Six-state clock model on the sodalite net, with J₁, J₂, J₃ and J₄

The infinite sodalite net has sites (2,1,0), (1,2,0), (2,0,1), (0,2,1), (1,0,2), (0,1,2), repeated with periods (2,2,2), (2,−2,2) and (−2,2,2), with metric R² = x² + y² + z². Each site has an angle φ that is a multiple of 60°, and H = Σ 2J cos(φᵢ − φⱼ), counting each pair once, with couplings labelled by symmetry class.

class | R² | example | pairs per site
1 | 2 | (2,1,0) to (1,2,0) | 2
2 | 4 | (2,−1,0) to (2,1,0) | 1
3 | 6 | (1,2,0) to (2,0,1) | 4
4 | 8 | (2,1,0) to (0,1,2) | 2

Bound the ground-state energy per site, E₀, for (J₁, J₂, J₃, J₄) = (−6, 2, −1, 2), (5, 5, −1, 2), (−8, −1, −2, 6) and (5, 2, 1, −1).

With spatial averages C = ⟨2cos(φᵢ − φⱼ)⟩, the energy per site is E = 2J₁C₁ + J₂C₂ + 4J₃C₃ + 2J₄C₄. An inequality that holds in every state of a small cluster can be averaged over all the cluster's symmetry images. That makes it a linear constraint on these moments in any configuration, periodic or not. Below, a, b, c, … are the values on a cluster's sites, in order, and brackets give the classes of their pairs. Each step adds a constraint that the last optimum violates, and minimizes E again. The steps were picked from a wider search, with the final certificate known.

For (−6, 2, −1, 2), E = −12C₁ + 2C₂ − 4C₃ + 4C₄. Term by term, E ≥ −44 at the moments (C₁, C₂, C₃, C₄) = (2, −2, 2, −2).
On the right triangle a (2,1,0), b (2,0,1), c (0,2,1) [ab in class 1; ac in 3; bc in 4], with [ab] for 2cos(a − b), −2[ab] − [ac] + [bc] ≥ −4 in all 6³ states, so L₁ = 4 − 2C₁ − C₃ + C₄ ≥ 0. It was −4 at the last optimum; now linear programming gives E ≥ −28 at (2, −2, 2, 2).
On the right triangle a (2,−1,0), b (2,1,0), c (2,0,1) [ac, bc in 1; ab in 2], 2[ab] − 3[ac] − 3[bc] ≥ −8 in all 6³ states, so L₂ = 4 − 3C₁ + C₂ ≥ 0. It was −4; now E ≥ −68/3 at (2/3, −2, 2, −2/3).
On (2,−1,0), (2,1,0), (1,0,2) [ab in 2; ac, bc in 3], 2[ab] − 3[ac] − 3[bc] ≥ −8 in all 6³ states, so L₃ = 4 + C₂ − 3C₃ ≥ 0. It was −4, but (2/3, −2, 2/3, −2) still reaches −68/3.
On the sites of L₁, −[ab] − [ac] + 2[bc] ≥ −4 in all 6³ states, so L₄ = 4 − C₁ − C₃ + 2C₄ ≥ 0. It was −4/3; now E ≥ −22 at (1, −1, 1, −1).
On the square a (2,0,−1), b (2,−1,0), c (2,1,0), d (2,0,1) [ab, ac, bd, cd in 1; ad, bc in 2], −[ab] − [ac] + [ad] + [bc] − [bd] − [cd] ≥ −4 in all 6⁴ states, so L₅ = 2 − 2C₁ + C₂ ≥ 0. It was −1; now E ≥ −20 at (2, 2, 2, 2).
The certificate is E + 20 = 4L₁ + 2L₅, in which no term is negative. From above, a search of periodic cells suggests φ = 0° everywhere. Per cell 2cos(φᵢ − φⱼ) sums to 24 over 12, 12 over 6, 48 over 24 and 24 over 12 pairs, which matches the optimum, so E₀ = −20.
Relative to the ordering energy (a uniformly random configuration’s energy minus this one’s), 20, the gap went 120%, 40%, 13%, 13%, 10%, 0, and dropping one constraint reopens it to 40% (L₁) or 10% (L₅). For general couplings the multipliers are 2J₄ on L₁, J₂ on L₅, −2J₁ − 2J₂ − 4J₄ on (2 − C₁) and −4J₃ − 2J₄ on (2 − C₃). Varying J₃ alone, the proof holds for J₃ ≤ −1.

For (5, 5, −1, 2), E = 10C₁ + 5C₂ − 4C₃ + 4C₄. With L₁ to L₅, E ≥ −122/3 at (−2, −2, 2/3, −2).
On the sites of L₂, 2[ab] + 3[ac] + 3[bc] ≥ −8 in all 6³ states, so L₆ = 4 + 3C₁ + C₂ ≥ 0. It was −4; now E ≥ −82/3 at (−2/3, −2, 2/3, −2).
On the sites of L₂, 2[ab] + [ac] + [bc] ≥ −4 in all 6³ states, so L₇ = 2 + C₁ + C₂ ≥ 0. It was −2/3; now E ≥ −27 at (−1, −1, 1, −2).
On the sites of L₅, [ab] + [ac] + [ad] + [bc] + [bd] + [cd] ≥ −4 in all 6⁴ states, so L₈ = 2 + 2C₁ + C₂ ≥ 0. It was −1; now E ≥ −26 at (−2, 2, 2, −2).
The certificate is E + 26 = 5L₈ + 4(2 − C₃) + 4(2 + C₄). Take φ = 180° at (1,2,0), (3,2,0), (2,0,1), (0,1,2), (0,3,2), (2,0,3); otherwise φ = 0°, with periods (4,0,0), (0,4,0), (0,0,4) (12-site cell). Per cell 2cos(φᵢ − φⱼ) sums to −48 over 24, 24 over 12, 96 over 48 and −48 over 24 pairs, which matches the optimum, so E₀ = −26.
Relative to the ordering energy, 26, the gap went 56%, 5.1%, 3.8%, 0, and dropping one constraint reopens it to 3.8% (L₈). The simpler choice of φ = 240° at (1,2,0); φ = 60° at (1,0,2); φ = 300° at (2,1,0), (2,0,1); otherwise φ = 120°, with periods (2,2,2), (2,−2,2), (−2,2,2) (6-site cell) has moments (0, −2, 0, −2), so the certificate's nonzero term is 2 − C₃ = 2, and it lies 4·2 = 8 above the lower bound.

For (−8, −1, −2, 6), E = −16C₁ − C₂ − 8C₃ + 12C₄. With L₁ to L₈, E ≥ −42 at (2, 2, −2, −2).
On (2,1,0), (1,2,0), (2,0,1) [ab, ac in 1; bc in 3], −3[ab] − 3[ac] + 2[bc] ≥ −8 in all 6³ states, so L₉ = 4 − 3C₁ + C₃ ≥ 0. It was −4; now E ≥ −118/3 at (4/3, 2, 0, −4/3).
On the rectangle a (2,1,0), b (2,0,1), c (0,2,1), d (0,1,2) [ab, cd in 1; ac, bd in 3; ad, bc in 4], −[ab] − [ac] + [ad] + [bc] − [bd] − [cd] ≥ −4 in all 6⁴ states, so L₁₀ = 2 − C₁ − C₃ + C₄ ≥ 0. It was −2/3; now E ≥ −34 at (1, 2, −1, −2).
The certificate is E + 34 = 2L₉ + 10L₁₀ + (2 − C₂) + 2(2 + C₄). Take φ = 300° at (1,0,2), (3,0,2); φ = 240° at (0,1,2), (0,3,2); φ = 180° at (0,2,1), (0,2,3); φ = 120° at (1,2,0), (3,2,0); φ = 60° at (2,1,0), (2,3,0); otherwise φ = 0°, with periods (4,0,0), (0,4,0), (0,0,4) (12-site cell). Per cell 2cos(φᵢ − φⱼ) sums to 24 over 24, 24 over 12, −48 over 48 and −48 over 24 pairs, which matches the optimum, so E₀ = −34.
Relative to the ordering energy, 34, the gap went 24%, 16%, 0, and dropping one constraint reopens it to 24% (L₉) or 16% (L₁₀). As C₁ = 1 − (1/4)L₉ − (1/4)L₁₀ + (1/4)(2 + C₄), any configuration within ε of E₀ has 1 − (1/8)ε ≤ C₁ ≤ 1 + (1/8)ε.

For (5, 2, 1, −1), E = 10C₁ + 2C₂ + 4C₃ − 2C₄. With L₁ to L₁₀, E ≥ −28 at (−2, 2, −2, 2).
On the sites of L₉, 3[ab] + 3[ac] + 2[bc] ≥ −8 in all 6³ states, so L₁₁ = 4 + 3C₁ + C₃ ≥ 0. It was −4; now E ≥ −20 at (−2/3, −2/3, −2, 2).
On (1,2,0), (2,0,1), (0,1,2) [all pairs in class 3], [ab] + [ac] + [bc] ≥ −3 in all 6³ states, so L₁₂ = 1 + C₃ ≥ 0. It was −1; now E ≥ −18 at (−1, 0, −1, 2).
On a (2,0,−1), b (2,1,0), c (1,2,0), d (3,2,0), e (2,0,1), add these lines, whose means follow the arrows:
  3([ab] + [bc] + [bd] + [be]) → 12C₁
  2([ae] + [cd]) → 4C₂
  2([ac] + [ad] + [ce] + [de]) → 8C₃
Over 6⁵ states the least sum is −12, so L₁₃ = 3 + 3C₁ + C₂ + 2C₃ ≥ 0. It was −2; now E ≥ −78/5 at (−7/5, 4/5, 1/5, 2).
On the sites of L₁, [ab] − [ac] − 2[bc] ≥ −4 in all 6³ states, so L₁₄ = 4 + C₁ − C₃ − 2C₄ ≥ 0. It was −8/5; now E ≥ −14 at (−7/5, 4/5, 1/5, 6/5).
The certificate is E + 14 = L₁₁ + 2L₁₃ + L₁₄. Take φ = 300° at (2,1,0), (0,1,2); φ = 180° at (1,2,0), (1,0,2); otherwise φ = 60°, with periods (2,2,2), (2,−2,2), (−2,2,2) (6-site cell). Per cell 2cos(φᵢ − φⱼ) sums to −12 over 12, 12 over 6, −24 over 24 and 24 over 12 pairs, and the moments are (−1, 2, −1, 2), so E₀ = −14.
Relative to the ordering energy, 14, the gap went 100%, 43%, 29%, 11%, 0, and dropping one constraint reopens it to 11% (L₁₁), 29% (L₁₃) or 11% (L₁₄).

The searches whose results were kept took 0.3 s.